Glauber dynamics of the Ising ferromagnet in a field on the kagome lattice

Every site of the kagome lattice (each site has 4 neighbours) has a spin + or −. A configuration's weight has a factor 5/3 per bond with equal spins and 5 per +. At rate 1 each site is redrawn given the rest. Bound the generator's least nonzero decay rate Δ, for all large periodic systems whose sides are multiples of 6 cells.

All bounds and ranges are rounded outwards (lower limits down, upper ones up). The percentage width comes from the printed bounds.

Dobrushin's bound. A one-site difference between two coupled copies heals at rate 1. It spreads to a neighbour no faster than its influence, the total variation by which it changes that neighbour's law. So Δ ≥ 1 − Σ influence. Throughout, outside neighbours are treated as independent, even if shared or adjacent, which only adds cases. A site's law, as one neighbour (the partner) changes, with one row for each value of its odds:
other neighbours | odds +:− without the partner | P(+) if the partner is +, − | influence (decimals rounded up)
+++ | 625:27 | 3125/3206, 125/134 | 0.0419
++− | 25:3 | 125/134, 5/6 | 20/201
+−− | 3:1 | 5/6, 9/14 | 4/21
−−− | 27:25 | 9/14, 81/206 | 180/721
Here 1 − (4·180/721) gives Δ ≥ 1/721.

Pairs. Minus the generator is a sum H of projectors hₓ = 1 − (conditional average over site x), which commute unless adjacent, so H² ≥ H + Σ{h,h′} over bonds. Also {h,h′} ≥ −c(h + h′), with c the two sites' maximal correlation given the rest. The largest distinct values:
their odds without each other | joint weights | c²
27:25, 27:25 | [[729,405], [405,625]] | 291600²/(1134·1030·1134·1030) = 32400/519841
So the largest c equals the largest influence, and this gains nothing on Dobrushin.

The coefficient of h may depend on the other sites, which h leaves alone. An exact check shows {h,h′} + ah + a′h′ ≥ 0 with these a, listed by the site's odds without its partner, for partner +, −:
625:27 → 0.14, −0.04; 25:3 → 0.2, −0.03; 27:25 → 0.53, 0.14; 3:1 → 0.3, 0.01
Over its bonds, a site's a add up to 4·0.14 = 0.56 amid ++++; −0.04 + 3·0.2 = 0.56 amid +++−; −2·0.03 + 2·0.3 = 0.54 amid ++−−; 0.53 + 3·0.01 = 0.56 amid +−−−; 4·0.14 = 0.56 amid −−−−. The largest possible sum is 0.56, so Δ ≥ 0.44.

Clusters. A semidefinite program shares the products in H² among the bonds and the connected sets of k sites, so that each set's Σb{h,h′} + Σah is ≥ 0 for every boundary. Then Δ ≥ 1 − Σa, summed over the sets that contain a site.
k | shapes | boundary cases | Δ ≥ (each a constant) | Δ ≥ (each a depends on the neighbours) | unknowns in the latter | seconds
2 | 1 | 10 | 0.00138 | 0.472 | 8 | 0.03
3 | 2 | 50 | 0.146 | 0.596 | 37 | 0.1
4 | 2 | 136 | 0.236 | 0.707 | 68 | 1
5 | 4 | 517 | 0.386 | 0.784 | 154 | 41
Without the positive products of non-neighbours, k = 5 gives 0.601.

Upper bound. Δ ≤ ⟨H²⟩/⟨H⟩ for any test function. Take Σεₓuₓ, with u = 1, −1 on +, − and ε of one sign. With dₓ = hₓuₓ, the ratio is 1 + 2Σ_bonds Re(ε*ε′)⟨dd′⟩/Σ_sites |ε|²⟨d²⟩. Each average lies between its extremes over all boundary conditions of a surrounding patch:
patch | ⟨d²⟩ | ⟨dd′⟩ | Δ ≤
7 sites (0.01 s) | 0.117 to 0.241 | −0.0237 to −0.0058 | 0.904
10 sites (0.02 s) | 0.117 to 0.185 | −0.0151 to −0.0058 | 0.875
14 sites (0.03 s) | 0.118 to 0.134 | −0.00971 to −0.00594 | 0.823
20 sites (0.7 s) | 0.118 to 0.125 | −0.00669 to −0.00598 | 0.809
Per cell, the last is 1 + (−12·0.00598)/(3·0.125). So 0.784 ≤ Δ ≤ 0.809, a width of 3.1% of the upper bound.